How densely can bosons fill a Landau level with some angular momenta forbidden?

Two species of bosons, in equal numbers, occupy one Landau level of the infinite plane, with magnetic length 1, and m is a pair's relative angular momentum. We bound the greatest filling ν, in particles per flux quantum, at which (a) no like pair has m = 0, and no unlike pair m = 2 or 3; (b) no like pair has m = 0 or 2, and no unlike pair m = 0, 1, 2 or 3; (c) no like pair has m = 0, 2 or 4, and no unlike pair m = 0 or 1.

Ceilings on ν are rounded up, and ratios come from the printed numbers.

A particle has on average aₘ ≥ 0 partners of relative angular momentum m in its own species, and bₘ ≥ 0 in the other. The guiding centres Rⱼ have three nonnegative structure factors s = ⟨|Σⱼσⱼ exp(ik·Rⱼ)|²⟩/N, averaged over angles. In s₊, σ = 1 and the mean density's peak is removed; in s₋, σ = ±1 by species; and in sₓ, σ flips the species. With [f] = ∫s f exp(−x/2) dx, x = k² and Laguerre's Lₘ(x),

aₘ = ν − 2(−1)ᵐ + ([Lₘ]₊ + [Lₘ]₋)/2, bₘ = ν + ([Lₘ]₊ − [Lₘ]₋)/2, [Lₘ]ₓ = (−1)ᵐ(2 + bₘ).

The last relation holds because swapping a pair's labels is, by the statistics, swapping its positions. Likewise aₘ = 0 for odd m. A nonnegative function has a nonnegative moment, and adding amplitudes until only ν is left caps ν. Interval arithmetic proves each inequality for all x ≥ 0.

(a) a₀ = b₂ = b₃ = 0. Laughlin's Π(zᵢ − zⱼ)², with the species apart, reaches ν = 1/2.
W₊ = 0.855L₀ + 0.15L₁ + 0.005L₂ − 0.01L₃ = 1 − 0.13x − 0.025x²/2 + 0.01x³/6 ≥ 0
W₋ = 0.855L₀ + 0.15L₁ − 0.005L₂ − 0.03L₃ = 0.97 − 0.05x − 0.095x²/2 + 0.03x³/6 ≥ 0

x | 0.5 | 1 | 2 | 3.7 | 6.8 | 8.4 | 15
W₊ | 0.932 | 0.859 | 0.703 | 0.432 | 0.062 | 0.014 | 1.863
W₋ | 0.934 | 0.878 | 0.720 | 0.388 | 0.006 | 0.162 | 6.408

So 0 ≤ [W₊]₊ + [W₋]₋ = 2.9 − 2ν, and ν ≤ 1.4500.

(b) a₀ = a₂ = b₀ = b₁ = b₂ = b₃ = 0. Laughlin's Π(zᵢ − zⱼ)⁴, with the species apart, reaches ν = 1/4.
W₊ = 0.554L₀ + 0.256L₁ + 0.152L₂ + 0.043L₃ − 0.006L₅ = 0.999 − 0.659x + 0.221x²/2 + 0.017x³/6 − 0.03x⁴/24 + 0.006x⁵/120 ≥ 0

x | 0.5 | 1 | 2 | 2.8 | 3.2 | 7 | 10 | 14.2
W₊ | 0.697 | 0.452 | 0.127 | 0.014 | 0.0003 | 0.611 | 0.792 | 0.079

So 0 ≤ [W₊]₊ + 0.006b₅ = 0.826 − 1.998ν, and ν ≤ 0.4135.

(c) a₀ = a₂ = a₄ = b₀ = b₁ = 0. Halperin's state, with powers 6 (like) and 2 (unlike), reaches ν = 1/4.
W₊ = 0.548L₀ + 0.265L₁ + 0.123L₂ + 0.0465L₃ + 0.0175L₄ = 1 − 0.7205x + 0.3675x²/2 − 0.1165x³/6 + 0.0175x⁴/24 ≥ 0
W₋ = 0.225L₀ + 0.084L₁ + 0.124L₂ + 0.0665L₃ + 0.0205L₄ = 0.52 − 0.6135x + 0.4465x²/2 − 0.1485x³/6 + 0.0205x⁴/24 ≥ 0
Y = 0.002L₀ − 0.001L₁ + 0.001L₂ + 0.001L₄ = 0.003 − 0.005x + 0.007x²/2 − 0.004x³/6 + 0.001x⁴/24 ≥ 0

x | 0.5 | 0.9 | 2 | 3.9 | 7.1 | 9.4 | 12.9
W₊ | 0.683 | 0.487 | 0.150 | 0.002 | 0.051 | 0.029 | 0.794
W₋ | 0.266 | 0.131 | 0.002 | 0.252 | 0.730 | 0.591 | 0.280
Y | 0.001 | 0.001 | 0.002 | 0.007 | 0.011 | 0.037 | 0.244

So 0 ≤ [W₊]₊ + [W₋]₋ + [Y]ₓ + 0.02b₃ + 0.002b₄ = 1.202 − 2ν, and ν ≤ 0.6010.

Optimized ceilings on ν follow, first from the pair constraints up to a given m, and last with one group of them left out.

Constraints | (a) | (b) | (c) | Time
m ≤ 3 | 1.4458 | 0.5001 | – | 0.05 s
m ≤ 4 | – | – | 0.5890 | 0.07 s
m ≤ 5 | 1.3921 | 0.4125 | 0.5890 | 0.08 s
m ≤ 7 | 1.3895 | 0.4016 | 0.5539 | 0.1 s
m ≤ 11 | 1.3835 | 0.3987 | 0.5440 | 0.2 s
m ≤ 15 | 1.3787 | 0.3986 | 0.5408 | 0.3 s
m ≤ 19 | 1.3786 | 0.3985 | 0.5407 | 0.5 s
m ≤ 19 without the statistics' zeros | 1.7429 | 1.0001 | 1.0001 | –
m ≤ 19 without aₘ ≥ 0 | 1.4376 | 0.4113 | 0.5437 | –
m ≤ 19 without bₘ ≥ 0 | 1.3786 | 0.4198 | 0.5527 | –
m ≤ 19 without sₓ ≥ 0 | 1.3786 | 0.3985 | 0.5407 | –

So the greatest filling lies (a) between 1/2 and 1.3786, a ratio of 2.76; (b) between 1/4 and 0.3985, a ratio of 1.59; (c) between 1/4 and 0.5407, a ratio of 2.16. With pair constraints alone, the relaxations' optima begin with these uncertified amplitudes, where 0 means under 0.0005:

m | 0 | 1 | 2 | 3 | 4 | 5 | 6 | 7 | 8 | 9
(a) aₘ | 0 | 0 | 5.45 | 0 | 0 | 0 | 2.04 | 0 | 8.06 | 0
(a) bₘ | 1.13 | 2.57 | 0 | 0 | 4.32 | 1.29 | 1.15 | 0.002 | 1.48 | 0.57
(b) aₘ | 0 | 0 | 0 | 0 | 4.74 | 0 | 0 | 0 | 0 | 0
(b) bₘ | 0 | 0 | 0 | 0 | 1.15 | 0 | 0 | 0 | 0 | 0
(c) aₘ | 0 | 0 | 0 | 0 | 0 | 0 | 5.40 | 0 | 0.38 | 0
(c) bₘ | 0 | 0 | 3.24 | 0 | 0 | 0 | 1.05 | 0 | 0 | 0